What an optimal T2′ certificate looks like

Example 1: the nitrite ion, in def2-SVP

The nitrite ion (NO₂⁻, SMILES O=N[O-], with its heavy atoms numbered from the left). Its nuclei are fixed at these points, in Å:
O1 0 −1.086 0.201
N 0 0 −0.46
O3 0 1.086 0.201
We keep 18 electrons in 39 delocalized RHF/def2-SVP orbitals, and freeze 6 core electrons. They are named by their main parts. Filled in Hartree–Fock: 1 = s(O1) + σ(O1–N) + sp(N) + σ(N–O3) + s(O3), 2 = s(O1) + σ(O1–N) − σ(N–O3) − s(O3), 3 = s(O1) − sp(N) + s(O3), 4 = s(O1) − p(O1) − σ(O1–N) + sp(N) − σ(N–O3) + s(O3) − p(O3), 5 = s(O1) − σ(O1–N) + σ(N–O3) − s(O3), 6 = πx(O1–N) + πx(N–O3), 7 = p(O1) − p(O3), 8 = πx(O1–N) − πx(N–O3), 9 = p(O1) + sp(N) + p(O3). Empty: 10 = πx*(O1–N–O3), 11 = σ*(O1–N) − σ*(N–O3), 12 = σ*(O1–N) + σ*(N–O3). Outer (empty, and beyond the valence shells): 13–21 = s, px, py, pz, dxy, dyz, dz², dxz, dx²−y² on O1; 22–30 = s, px, py, pz, dxy, dyz, dz², dxz, dx²−y² on N; 31–39 = s, px, py, pz, dxy, dyz, dz², dxz, dx²−y² on O3.

H is the Hamiltonian in these orbitals, defined by its integrals rounded to doubles, and E₀ is its lowest singlet energy, in this finite basis and not the continuum. Energies are in millihartree, measured from the Hartree–Fock energy, rounded to −203.89336 hartree. Hartree–Fock means the solution that our iterations reach, which need not be the lowest. Bounds are proved, rounding errors included, and other numbers are only computed. The bounds are rounded outwards, and the windows between them come from the printed numbers. A solve can stop short of its optimum, usually by under 0.1 millihartree, so two solves of the same program can differ slightly.

A lower bound L comes from a semidefinite program that writes H − L as a sum of squares, plus terms that vanish at this electron number and spin. The P, Q and G conditions supply the squares O†O in which O is a sum of terms a_p a_q (P), of terms a†_p a†_q (Q), or of terms a†_p a_q and a constant (G). The T2′ condition supplies (C + u)†(C + u) + (C + v)(C + v)†, whose three-body parts cancel. Here C is a sum of cubic terms a†_p a_q a_r, and u and v are sums of single annihilators. We use the doublet part of T2′, in which C has spin ½ and is a sum of terms E_pq a_r, where E_pq = a†_p↑ a_q↑ + a†_p↓ a_q↓. The dual program minimizes the energy over one- and two-electron density matrices that give the vanishing terms a zero mean and no allowed square a negative one. No real state need have these relaxed density matrices. A square's mean is a quadratic form in its coefficients, so each condition says that this form's matrix has no negative eigenvalue. To write it, we normal-order the terms with respect to Hartree–Fock, and count distinct products of spin-orbital operators as orthonormal.

An upper bound comes from a trial state, for which we try two or more choices of orbitals and starting point, suggested by a rough solve with T2′, and keep the most promising. Apart from the bound, we compute the state's second-order perturbation correction, from a random sample of its terms if there are too many to sum. After the rough solve, each solve starts near the trial state's density matrices or from an earlier solution, so a relaxed value that hardly affects the lower bound can stay too close to the trial state's.

A selected-CI trial state of about 500,000 determinants in localized orbitals gives E₀ ≤ −536.6, and second-order perturbation theory would lower its energy by 25.0. P, Q and G give E₀ ≥ −739.1, so the window between the bounds is 202.5 wide. Adding T2′ gives E₀ ≥ −570.6, a window of 34.0.

Where the energy is. The pair energy of two occupied orbitals is the mean of the terms of H that move an electron from each into the empty orbitals.
pair (a selection) | in the trial state | relaxed, with P, Q and G | relaxed, with T2′ too
1,2 | −8.8 | −17.9 | −9.3
3,5 | −13.8 | −21.3 | −15.5
4,6 | −14.1 | −18.4 | −15.5
5,6 | −19.1 | −23.4 | −20.7
5,8 | −18.4 | −23.3 | −20.3
5,9 | −15.1 | −20.8 | −17.2
6,6 | −15.3 | −20.9 | −15.7
6,8 | −13.5 | −18.8 | −14.2
7,8 | −23.1 | −30.5 | −26.1
8,8 | −24.2 | −31.8 | −25.9
8,9 | −18.7 | −23.7 | −21.1

Where the slack is. The certificate isn't unique, since a conserved quantity such as N̂ times an annihilator can be moved between C and u and v. We move all of those out of C, which makes its coefficients traceless. A block's weight is the sum of its squared coefficients, its rank counts its orthogonal squares that weigh over 1 millihartree, and its slack is the mean of its squares in the trial state. The slacks add up to the window, apart from rounding. A spin multiplet of squares counts once in the rank, and in full in the weight. With T2′, the ranks can depend on how many squares our solver starts with, and need not be what the optimum requires. With P, Q and G alone:
block | rank | weight | slack
singlet P | 450 | 48000 | 31.85
triplet P | 344 | 110000 | 23.87
singlet Q | 29 | 2800 | 10.62
triplet Q | 6 | 440 | 1.72
singlet G | 271 | 86000 | 102.37
triplet G | 165 | 39000 | 31.97
With T2′:
block | rank | weight | slack
singlet P | 98 | 6500 | 0.31
triplet P | 54 | 3000 | 0.02
singlet Q | 5 | 270 | 0.11
triplet Q | 0 | under 1 | 0.00
singlet G | 23 | 7800 | 5.12
triplet G | 4 | 17 | 0.00
T2′ | 45 | 120000 | 28.39

Dressed annihilators. The Hartree–Fock state is annihilated by a_s if s is empty and by a†_s if s is filled. So call a_s the leading term of s, in u if s is empty and in v if it is filled. Let Z be the Gram matrix of the T2′ squares' coefficients, shared equally between the two spins, and let W be its block on the leading terms. Column s of Z W⁻¹ defines a square τ_s with the coefficient 1 on the leading term of s and 0 on the other leading terms. Here W is nearly singular, so in forming the τ_s we don't count the leading term of 10. With no repulsion, W could be f − μ on the empty orbitals and μ − f on the filled ones, for the Fock matrix f and a Fermi level μ. The table compares them, for the valence orbitals and one outer orbital of each type. It then gives, in thousandths, the trial state's mean of the leading term's square alone (n_s or 1 − n_s, for one spin), its mean of τ_s, and the mean of τ_s at the relaxed density matrices of P, Q and G, where a negative value is a violation. We start the solver with each W_ss near |f_ss − μ|. We stop it once the bound has settled, so a W_ss that hardly affects the bound can still be well off its optimal value.
orbital (a selection) | f_ss | W_ss | leading term alone | τ_s | τ_s, relaxed
1 | −1220 | 1049 | 8.8 | 0.55 | −8.5
2 | −1026 | 874 | 9.9 | 0.63 | −9.5
3 | −575 | 480 | 13.1 | 1.06 | −11.3
4 | −405 | 321 | 13.6 | 1.11 | −8.5
5 | −395 | 334 | 18.5 | 1.32 | −11.1
6 | −357 | 318 | 28.7 | 1.92 | −18.7
7 | −190 | 122 | 15.7 | 1.92 | 3.6
8 | −160 | 151 | 39.3 | 3.43 | −19.8
9 | −133 | 81 | 20.5 | 2.90 | 27.5
10 | 440 | 15 | 54.9 | – | –
11 | 905 | 387 | 20.9 | 1.60 | −10.6
12 | 970 | 454 | 19.5 | 1.41 | −10.4
13 | 1772 | 1259 | 4.1 | 0.28 | −0.7
14 | 1542 | 1030 | 5.0 | 0.32 | −1.2
17 | 3368 | 2767 | 1.6 | 0.14 | −1.1
22 | 1137 | 709 | 3.9 | 0.46 | −0.6
23 | 1248 | 783 | 2.4 | 0.31 | −1.0
26 | 2887 | 2302 | 1.5 | 0.18 | −1.3

Off the diagonal:
orbitals (a selection) | f_st | W_st
22,30 (empty) | −425 | −400
24,27 (empty) | 413 | 394
31,36 (empty) | 378 | 351
17,26 (empty) | 362 | 335

Double excitations. If the state has the amplitude t on the excitation i↑ j↓ → a↑ b↓, then to first order τ_a needs the term −t E_bj a_i and τ_i the term t E_jb a_a, in order to vanish on it. First-order perturbation theory with the diagonal of f gives t = −(ai|bj)/Δ, where Δ = f_aa + f_bb − f_ii − f_jj. The trial state's counterpart is ⟨a†_a↑ a†_b↓ a_j↓ a_i↑⟩.
i,j → a,b (a selection) | (ai|bj) | Δ | first-order t | trial state | coefficient in τ_a | in τ_i
1,1 → 11,11 | 90 | 4250 | −0.021 | −0.024 | 0.021 | −0.025
3,3 → 10,10 | 58 | 2030 | −0.029 | −0.029 | – | −0.044
4,4 → 11,11 | 54 | 2620 | −0.021 | −0.022 | 0.026 | −0.028
5,5 → 12,12 | 94 | 2730 | −0.034 | −0.034 | 0.041 | −0.040
5,6 → 12,10 | −84 | 2162 | 0.039 | 0.035 | −0.041 | 0.041
6,1 → 10,11 | 72 | 2922 | −0.025 | −0.024 | – | −0.032
6,4 → 10,11 | −55 | 2107 | 0.026 | 0.023 | – | 0.029
6,6 → 10,10 | 126 | 1594 | −0.079 | −0.080 | – | −0.109
8,5 → 10,11 | −53 | 1900 | 0.028 | 0.025 | – | 0.037
8,7 → 10,11 | 48 | 1695 | −0.028 | −0.028 | – | −0.037
8,8 → 10,10 | 115 | 1200 | −0.096 | −0.122 | – | −0.144
8,9 → 10,12 | −56 | 1703 | 0.033 | 0.033 | – | 0.044
9,9 → 10,10 | 22 | 1146 | −0.019 | −0.030 | – | −0.072
9,9 → 12,12 | 58 | 2206 | −0.026 | −0.031 | 0.039 | −0.039

Other terms. These are the largest coefficients of E_pq a_r in some of the τ_s. Before each we give the integral (sr|pq), to which its product with a†_s contributes.

τ_4:
p,q,r | (sr|pq) | coefficient
4,7,7 | 152 | −0.07
34,34,7 | 145 | −0.07
16,16,7 | −145 | 0.07
25,25,9 | 87 | −0.07
36,36,7 | 194 | −0.07
33,33,7 | 139 | −0.07
18,18,7 | −194 | 0.07
15,15,7 | −139 | 0.07

τ_5:
p,q,r | (sr|pq) | coefficient
30,30,12 | 144 | −0.06
27,27,12 | 138 | −0.06
26,26,12 | 141 | −0.06
34,34,9 | −95 | 0.06
16,16,9 | 95 | −0.06
16,16,3 | 150 | −0.06
28,28,12 | 128 | −0.06
34,34,3 | −150 | 0.06

τ_7:
p,q,r | (sr|pq) | coefficient
34,34,9 | −123 | 0.13
16,16,9 | 123 | −0.13
37,37,9 | −159 | 0.11
19,19,9 | 159 | −0.11
4,7,9 | −116 | 0.10
36,36,9 | −153 | 0.10
18,18,9 | 153 | −0.10
7,9,9 | 101 | −0.10

How the squares rebuild H. The term a†_s↑ a†_p↓ a_q↓ a_r↑ has the coefficient (sr|pq) in H. The T2′ squares supply it through products of a cubic term with a single operator from u or v, which can carry any of the four indices, and through products of two cubic terms. Up to rounding, the parts in each row add up to the integral.
integral (a selection) | value | single s | single r | single p | single q | two cubic terms | P | Q and G
(1,2|1,2) | 197 | 29 | 14 | 29 | 14 | 53 | 0 | 58
(1,2|8,10) | 119 | 23 | 3 | 30 | 1 | 41 | 0 | 21
(1,2|11,12) | 145 | 26 | 17 | 13 | 20 | 47 | 0 | 22
(3,5|3,5) | 168 | 26 | 16 | 26 | 16 | 51 | 0 | 32
(6,8|10,8) | 131 | 0 | 25 | 1 | 41 | 43 | 0 | 20
(6,8|11,12) | 114 | 21 | 8 | 6 | 12 | 47 | 0 | 19
(6,10|6,10) | 126 | 36 | 2 | 36 | 2 | 29 | 1 | 20
(8,10|8,10) | 115 | 23 | 2 | 23 | 2 | 45 | 1 | 19
(8,10|11,12) | 88 | 22 | 1 | 3 | 13 | 33 | 0 | 17
(11,12|11,12) | 123 | 13 | 17 | 13 | 17 | 42 | 4 | 18
(22,23|22,23) | 123 | 5 | 4 | 5 | 4 | 15 | 81 | 9

Example 2: the cation CH₂NO⁺ (SMILES [CH2+]N=O) with the three bonds at C each 40° out of plane, in 6-31G

The definitions and methods carry over from above, with every symbol now referring to this example.

The cation CH₂NO⁺ (SMILES [CH2+]N=O), with the three bonds at C each 40° out of plane. Its nuclei are fixed at these points, in Å:
C 0.945 0.72 0
N −0.057 0.049 0
O −0.99 −0.576 0
H4 1.325 −0.027 −0.7
H5 1.325 −0.027 0.7
We keep 16 electrons in 28 localized RHF/6-31G orbitals, and freeze 6 core electrons. Filled in Hartree–Fock: 1 = σ(C–N), 2 = π(C–N), 3 = pz(C) + pz(N) − s(H4) + s(H5), 4 = σ(H4–C–H5), 5 = σ(N–O), 6 = πz(N–O), 7 = sp(O), 8 = p(O). Empty: 9 = σ*(C–N), 10 = πz*(C–N–O), 11 = π*(C–N–O), 12 = σ*(C–H4), 13 = σ*(C–H5), 14 = σ*(N–O). Outer (empty, and beyond the valence shells): 15–18 = s, px, py, pz on C; 19–22 = s, px, py, pz on N; 23–26 = s, px, py, pz on O; 27 = s on H4; 28 = s on H5.

Energies are in millihartree, measured from the Hartree–Fock energy, rounded to −167.62412 hartree.

A selected-CI trial state of about 500,000 determinants in localized orbitals gives E₀ ≤ −386.6, and second-order perturbation theory would lower its energy by 10.5. P, Q and G give E₀ ≥ −507.9, so the window between the bounds is 121.3 wide. Adding T2′ gives E₀ ≥ −401.6, a window of 15.0.

Where the energy is.
pair (a selection) | in the trial state | relaxed, with P, Q and G | relaxed, with T2′ too
1,2: σ(C–N), π(C–N) | −16.4 | −22.5 | −17.2
2,2: π(C–N), π(C–N) | −18.8 | −24.1 | −19.3
2,3: π(C–N), [pz(C) + pz(N) − s(H4) + s(H5)] | −21.2 | −28.8 | −22.4
3,4: [pz(C) + pz(N) − s(H4) + s(H5)], σ(H4–C–H5) | −17.1 | −23.9 | −18.4
5,6: σ(N–O), πz(N–O) | −24.1 | −28.4 | −25.0
6,6: πz(N–O), πz(N–O) | −26.0 | −30.4 | −26.6
6,8: πz(N–O), p(O) | −34.5 | −42.5 | −35.6
8,8: p(O), p(O) | −17.2 | −21.5 | −17.9

Where the slack is. With P, Q and G alone:
block | rank | weight | slack
singlet P | 202 | 18000 | 10.52
triplet P | 153 | 32000 | 9.35
singlet Q | 27 | 2900 | 10.49
triplet Q | 8 | 1500 | 4.47
singlet G | 174 | 36000 | 66.03
triplet G | 101 | 16000 | 20.32
With T2′:
block | rank | weight | slack
singlet P | 104 | 8400 | 0.21
triplet P | 79 | 6700 | 0.02
singlet Q | 4 | 390 | 0.12
triplet Q | 0 | under 1 | 0.00
singlet G | 19 | 3300 | 2.15
triplet G | 8 | 120 | 0.00
T2′ | 32 | 46000 | 12.43

Dressed annihilators.
orbital (a selection) | f_ss | W_ss | leading term alone | τ_s | τ_s, relaxed
1 σ(C–N) | −1592 | 795 | 11.7 | 0.71 | −9.3
2 π(C–N) | −1005 | 311 | 35.1 | 1.57 | −12.0
3 | −966 | 291 | 26.0 | 1.59 | −20.7
4 σ(H4–C–H5) | −1062 | 358 | 25.0 | 1.43 | −10.9
5 σ(N–O) | −1849 | 1029 | 11.6 | 0.47 | −6.3
6 πz(N–O) | −969 | 278 | 38.1 | 1.50 | −13.2
7 sp(O) | −1287 | 489 | 8.4 | 0.73 | −7.1
8 p(O) | −931 | 215 | 36.3 | 1.92 | −5.6
9 σ*(C–N) | 551 | 743 | 10.4 | 0.56 | −7.0
10 πz*(C–N–O) | −157 | 102 | 46.8 | 2.68 | −20.1
11 π*(C–N–O) | −155 | 139 | 67.7 | 2.44 | −32.6
12 σ*(C–H4) | 175 | 407 | 12.9 | 0.76 | −5.0
13 σ*(C–H5) | 175 | 407 | 12.9 | 0.76 | −5.0
14 σ*(N–O) | 489 | 645 | 13.7 | 0.62 | −7.6
15 outer s(C) | 1010 | 1218 | 1.2 | 0.13 | −0.2
16 outer px(C) | 422 | 679 | 1.2 | 0.17 | −0.2
19 outer s(N) | 915 | 1139 | 1.3 | 0.19 | −0.5
20 outer px(N) | 853 | 1088 | 1.5 | 0.18 | −0.6
23 outer s(O) | 1644 | 1786 | 3.1 | 0.15 | −0.5
24 outer px(O) | 905 | 1087 | 3.1 | 0.20 | −0.7
27 outer s(H4) | 606 | 832 | 0.8 | 0.12 | 0.0

Off the diagonal:
orbitals (a selection) | f_st | W_st
5,7 (occupied) | −320 | 275
1,4 (occupied) | −255 | 228
2,8 (occupied) | 153 | −115
3,6 (occupied) | −140 | 111
20,23 (empty) | 364 | 352
13,28 (empty) | 350 | 278
9,14 (empty) | 268 | 242
21,23 (empty) | 245 | 235

Double excitations.
i,j → a,b (a selection) | (ai|bj) | Δ | first-order t | trial state | coefficient in τ_a | in τ_i
1,1 → 9,9: σ(C–N), σ(C–N) → σ*(C–N), σ*(C–N) | 145 | 4286 | −0.034 | −0.038 | 0.039 | −0.039
1,2 → 9,11: σ(C–N), π(C–N) → σ*(C–N), π*(C–N–O) | 108 | 2993 | −0.036 | −0.035 | 0.040 | −0.043
2,2 → 11,11: π(C–N), π(C–N) → π*(C–N–O), π*(C–N–O) | 135 | 1700 | −0.079 | −0.103 | 0.110 | −0.124
2,4 → 11,11: π(C–N), σ(H4–C–H5) → π*(C–N–O), π*(C–N–O) | 44 | 1757 | −0.025 | −0.055 | 0.054 | −0.065
2,8 → 11,11: π(C–N), p(O) → π*(C–N–O), π*(C–N–O) | 15 | 1626 | −0.009 | −0.041 | 0.052 | −0.041
3,2 → 10,11: [pz(C) + pz(N) − s(H4) + s(H5)], π(C–N) → πz*(C–N–O), π*(C–N–O) | 84 | 1659 | −0.051 | −0.047 | 0.071 | −0.070
3,3 → 10,10: [pz(C) + pz(N) − s(H4) + s(H5)], [pz(C) + pz(N) − s(H4) + s(H5)] → πz*(C–N–O), πz*(C–N–O) | 84 | 1618 | −0.052 | −0.050 | 0.067 | −0.068
3,3 → 13,13: [pz(C) + pz(N) − s(H4) + s(H5)], [pz(C) + pz(N) − s(H4) + s(H5)] → σ*(C–H5), σ*(C–H5) | 72 | 2282 | −0.032 | −0.041 | 0.045 | −0.031
4,4 → 11,11: σ(H4–C–H5), σ(H4–C–H5) → π*(C–N–O), π*(C–N–O) | 52 | 1814 | −0.029 | −0.047 | 0.049 | −0.067
4,4 → 13,13: σ(H4–C–H5), σ(H4–C–H5) → σ*(C–H5), σ*(C–H5) | 68 | 2474 | −0.027 | −0.034 | 0.031 | −0.029
4,8 → 11,11: σ(H4–C–H5), p(O) → π*(C–N–O), π*(C–N–O) | 14 | 1683 | −0.008 | −0.032 | 0.035 | −0.034
5,5 → 14,14: σ(N–O), σ(N–O) → σ*(N–O), σ*(N–O) | 200 | 4676 | −0.043 | −0.049 | 0.045 | −0.050
6,5 → 10,14: πz(N–O), σ(N–O) → πz*(C–N–O), σ*(N–O) | −138 | 3150 | 0.044 | 0.042 | −0.041 | 0.048
6,6 → 10,10: πz(N–O), πz(N–O) → πz*(C–N–O), πz*(C–N–O) | 162 | 1624 | −0.100 | −0.112 | 0.112 | −0.134
6,8 → 10,11: πz(N–O), p(O) → πz*(C–N–O), π*(C–N–O) | −104 | 1588 | 0.065 | 0.062 | −0.071 | 0.080
8,5 → 11,14: p(O), σ(N–O) → π*(C–N–O), σ*(N–O) | 101 | 3114 | −0.032 | −0.031 | 0.034 | −0.039
8,8 → 11,11: p(O), p(O) → π*(C–N–O), π*(C–N–O) | 107 | 1552 | −0.069 | −0.081 | 0.093 | −0.111

Other terms.

τ_3:
p,q,r | (sr|pq) | coefficient
28,13,13: outer s(H5), σ*(C–H5), σ*(C–H5) | −29 | 0.18
27,12,12: outer s(H4), σ*(C–H4), σ*(C–H4) | 29 | −0.18
28,13,28: outer s(H5), σ*(C–H5), outer s(H5) | −47 | 0.15
27,12,27: outer s(H4), σ*(C–H4), outer s(H4) | 47 | −0.15
28,28,13: outer s(H5), outer s(H5), σ*(C–H5) | −87 | 0.15
27,27,12: outer s(H4), outer s(H4), σ*(C–H4) | 87 | −0.15
4,4,10: σ(H4–C–H5), σ(H4–C–H5), πz*(C–N–O) | 88 | −0.13
13,13,10: σ*(C–H5), σ*(C–H5), πz*(C–N–O) | 61 | −0.13

τ_8, led by p(O):
p,q,r | (sr|pq) | coefficient
7,7,11: sp(O), sp(O), π*(C–N–O) | −193 | 0.21
7,8,7: sp(O), p(O), sp(O) | 107 | −0.18
25,25,8: outer py(O), outer py(O), p(O) | 550 | −0.15
7,7,8: sp(O), sp(O), p(O) | 687 | −0.15
23,23,11: outer s(O), outer s(O), π*(C–N–O) | −126 | 0.15
23,23,8: outer s(O), outer s(O), p(O) | 575 | −0.15
8,8,11: p(O), p(O), π*(C–N–O) | −150 | 0.15
25,25,11: outer py(O), outer py(O), π*(C–N–O) | −129 | 0.15

τ_14, led by σ*(N–O):
p,q,r | (sr|pq) | coefficient
7,7,7: sp(O), sp(O), sp(O) | 70 | 0.14
24,24,7: outer px(O), outer px(O), sp(O) | 29 | 0.07
5,5,14: σ(N–O), σ(N–O), σ*(N–O) | 846 | 0.06
23,23,7: outer s(O), outer s(O), sp(O) | 15 | 0.06
7,7,5: sp(O), sp(O), σ(N–O) | −156 | −0.05
1,1,1: σ(C–N), σ(C–N), σ(C–N) | −77 | −0.05
23,24,7: outer s(O), outer px(O), sp(O) | −33 | −0.05
25,25,7: outer py(O), outer py(O), sp(O) | 15 | 0.05

How the squares rebuild H.
integral (a selection) | value | single s | single r | single p | single q | two cubic terms | P | Q and G
(2,8|2,11) | 58 | 12 | −1 | 16 | 11 | 12 | 0 | 8
(3,4|3,4) | 86 | 11 | 19 | 11 | 19 | 2 | 1 | 23
(5,14|5,14) | 200 | 49 | 30 | 49 | 30 | 2 | 0 | 40
(6,7|6,7) | 82 | 4 | 28 | 4 | 28 | −2 | 0 | 19
(6,7|23,26) | 69 | 25 | 16 | 24 | −2 | 6 | 0 | 0
(6,10|6,10) | 162 | 39 | 9 | 39 | 9 | 37 | 1 | 28
(6,10|26,10) | −64 | −7 | 0 | −30 | 4 | −14 | 1 | −19
(6,26|10,26) | 68 | 7 | 26 | −1 | 23 | −1 | 3 | 11
(7,8|23,25) | −65 | −31 | −12 | −2 | −12 | −8 | 0 | 0
(12,27|12,27) | 96 | 1 | −17 | 1 | −17 | 2 | 127 | 1
(23,26|23,26) | 79 | −5 | 11 | −5 | 11 | 14 | 52 | 0

Example 3: cyanic acid with its O–C bond stretched to 2.45 Å, in 6-31+G

The definitions and methods carry over from above, with every symbol now referring to this example.

Cyanic acid (CHNO, SMILES OC#N), with its O–C bond stretched from 1.28 to 2.45 Å. Its nuclei are fixed at these points, in Å:
O 0.161 −1.786 0
C −0.028 0.657 0
N −0.061 1.798 0
H −0.693 −2.236 0
We keep 16 electrons in 38 delocalized RHF/6-31+G orbitals, and freeze 6 core electrons. They are named by their main parts. Filled in Hartree–Fock: 1 = sp(O) + σ(O–H), 2 = σ(C–N), 3 = sp(O) − σ(O–H), 4 = pz(O), 5 = σ(O–C) − sp(N), 6 = π(C–N), 7 = πz(C–N), 8 = σ(O–C) + sp(N). Empty: 9 = σ*(O–C), 10 = π*(C–N), 11 = πz*(C–N), 12 = σ*(O–H), 13 = σ*(C–N). Outer (empty, and beyond the valence shells): 14–21 = s, s, px, py, pz, px, py, pz on O; 22–29 = s, s, px, py, pz, px, py, pz on C; 30–37 = s, s, px, py, pz, px, py, pz on N; 38 = s on H.

Energies are in millihartree, measured from the Hartree–Fock energy, rounded to −167.39920 hartree.

A selected-CI trial state of about 1 million determinants in natural orbitals gives E₀ ≤ −451.6, and second-order perturbation theory would lower its energy by 4.0. P, Q and G give E₀ ≥ −552.1, so the window between the bounds is 100.5 wide. Adding T2′ gives E₀ ≥ −461.6, a window of 10.0.

Where the energy is.
pair (a selection) | in the trial state | relaxed, with P, Q and G | relaxed, with T2′ too
2,6 | −13.8 | −19.5 | −14.3
2,7 | −14.0 | −19.6 | −14.5
3,3 | −17.1 | −20.2 | −17.5
5,5 | −12.9 | −20.3 | −13.4
5,6 | −18.2 | −22.3 | −18.9
5,7 | −18.2 | −22.2 | −18.9
5,8 | −17.0 | −17.1 | −16.5
6,6 | −23.2 | −25.8 | −23.6
6,7 | −35.3 | −40.9 | −36.0
7,7 | −23.8 | −26.4 | −24.1
8,8 | −63.2 | −52.5 | −59.9

Where the slack is. With P, Q and G alone:
block | rank | weight | slack
singlet P | 455 | 37000 | 10.96
triplet P | 378 | 71000 | 12.54
singlet Q | 27 | 2100 | 9.29
triplet Q | 4 | 110 | 0.72
singlet G | 247 | 40000 | 48.32
triplet G | 155 | 20000 | 18.56
With T2′:
block | rank | weight | slack
singlet P | 232 | 16000 | 0.11
triplet P | 196 | 25000 | 0.03
singlet Q | 10 | 1200 | 0.50
triplet Q | 0 | under 1 | 0.00
singlet G | 55 | 3900 | 0.81
triplet G | 31 | 1200 | 0.01
T2′ | 46 | 56000 | 8.40

Dressed annihilators. Here W is nearly singular, so in forming the τ_s we don't count the leading terms of 4 and 9.
orbital (a selection) | f_ss | W_ss | leading term alone | τ_s | τ_s, relaxed
1 | −1414 | 671 | 7.9 | 0.26 | −6.6
2 | −1285 | 636 | 8.2 | 0.35 | −8.9
3 | −749 | 129 | 18.5 | 1.27 | −4.4
4 | −637 | 9 | 14.5 | – | –
5 | −613 | 84 | 42.1 | 4.45 | −20.2
6 | −509 | 57 | 46.7 | 2.34 | −2.0
7 | −508 | 56 | 44.0 | 2.31 | −1.0
8 | −485 | 41 | 235.7 | 8.43 | −46.5
9 | −105 | 13 | 255.3 | – | –
10 | 266 | 285 | 42.2 | 1.04 | −24.1
11 | 266 | 286 | 42.4 | 1.05 | −25.1
12 | 416 | 448 | 14.2 | 0.32 | −4.7
13 | 1095 | 1022 | 8.5 | 0.24 | −5.8
14 | 784 | 781 | 4.5 | 0.16 | −1.1
16 | 554 | 589 | 3.7 | 0.18 | −1.6
22 | 844 | 815 | 2.9 | 0.20 | −1.0
24 | 650 | 656 | 2.0 | 0.13 | −0.9
30 | 827 | 792 | 4.4 | 0.20 | −1.2
32 | 744 | 701 | 2.7 | 0.14 | −0.8
38 | 1132 | 1095 | 0.8 | 0.07 | −0.3

Off the diagonal:
orbitals (a selection) | f_st | W_st
14,15 (empty) | −583 | −496
30,31 (empty) | −553 | −451
17,20 (empty) | −494 | −384
18,21 (empty) | −457 | −380

Double excitations.
i,j → a,b (a selection) | (ai|bj) | Δ | first-order t | trial state | coefficient in τ_a | in τ_i
3,3 → 12,12 | 123 | 2330 | −0.053 | −0.065 | 0.067 | −0.077
4,4 → 18,18 | 102 | 2290 | −0.045 | −0.048 | 0.049 | –
5,5 → 9,9 | 48 | 1016 | −0.047 | −0.032 | – | −0.024
5,5 → 10,10 | 60 | 1758 | −0.034 | −0.047 | 0.051 | −0.062
5,6 → 9,10 | −57 | 1283 | 0.044 | 0.046 | – | 0.069
5,8 → 9,9 | 59 | 888 | −0.066 | −0.082 | – | −0.026
6,5 → 9,10 | −16 | 1283 | 0.012 | 0.032 | – | 0.040
6,6 → 10,10 | 158 | 1550 | −0.102 | −0.122 | 0.116 | −0.138
7,5 → 9,11 | −16 | 1282 | 0.012 | 0.033 | – | 0.040
7,6 → 10,11 | 16 | 1549 | −0.010 | −0.035 | 0.027 | −0.033
7,6 → 11,10 | 128 | 1549 | −0.083 | −0.075 | 0.082 | −0.093
7,7 → 11,11 | 161 | 1548 | −0.104 | −0.124 | 0.118 | −0.141
8,6 → 9,9 | −21 | 784 | 0.027 | 0.041 | – | 0.068
8,6 → 10,9 | −10 | 1155 | 0.009 | 0.034 | −0.030 | 0.034
8,8 → 9,9 | 173 | 760 | −0.228 | −0.350 | – | −0.567

Other terms.

τ_3:
p,q,r | (sr|pq) | coefficient
38,38,12 | 103 | −0.27
38,12,38 | 60 | −0.22
3,3,3 | 713 | −0.18
1,3,1 | 136 | −0.16
14,18,4 | 22 | −0.16
1,8,1 | −7 | 0.15
12,12,12 | 28 | −0.15
1,9,1 | 8 | 0.15

τ_8:
p,q,r | (sr|pq) | coefficient
1,1,9 | 224 | −0.94
1,9,1 | 60 | −0.75
3,3,9 | 187 | −0.73
4,4,9 | 210 | −0.69
12,12,9 | 151 | −0.65
14,14,9 | 107 | −0.64
18,18,9 | 106 | −0.59
8,9,9 | 173 | −0.57

τ_12:
p,q,r | (sr|pq) | coefficient
38,12,12 | 126 | −0.16
1,3,3 | −68 | −0.14
12,12,3 | 28 | 0.11
3,1,3 | −68 | −0.10
38,12,38 | 98 | −0.09
38,38,3 | 103 | 0.08
12,3,38 | 28 | 0.08
12,3,12 | 28 | 0.07

τ_18:
p,q,r | (sr|pq) | coefficient
4,4,4 | −190 | −0.11
1,1,4 | −173 | −0.09
21,18,4 | 69 | 0.07
21,21,4 | −65 | −0.07
3,3,4 | −145 | −0.06
21,18,18 | −93 | 0.06
20,17,4 | 58 | 0.06
15,14,18 | −57 | 0.05

How the squares rebuild H.
integral (a selection) | value | single s | single r | single p | single q | two cubic terms | P | Q and G
(1,3|1,3) | 136 | 17 | 8 | 17 | 8 | 2 | 1 | 83
(1,4|1,4) | 139 | 16 | 2 | 16 | 2 | 4 | 0 | 100
(2,7|11,13) | 56 | 10 | 3 | 3 | 34 | 5 | 0 | 0
(5,8|6,10) | 94 | 8 | 1 | 6 | 23 | 39 | 0 | 17
(5,8|7,11) | 96 | 8 | 1 | 6 | 24 | 39 | 0 | 18
(7,11|7,11) | 161 | 8 | 36 | 8 | 36 | 40 | 2 | 30
(7,11|34,11) | −69 | −1 | −5 | −12 | 2 | −35 | 1 | −19
(8,9|8,9) | 173 | 29 | 6 | 29 | 6 | 81 | 0 | 21
(8,9|17,9) | −74 | −4 | 0 | −27 | 1 | −32 | 0 | −13
(12,38|12,38) | 98 | −5 | 1 | −5 | 1 | −3 | 109 | 1
(18,21|18,21) | 77 | −2 | 25 | −2 | 25 | 4 | 25 | 1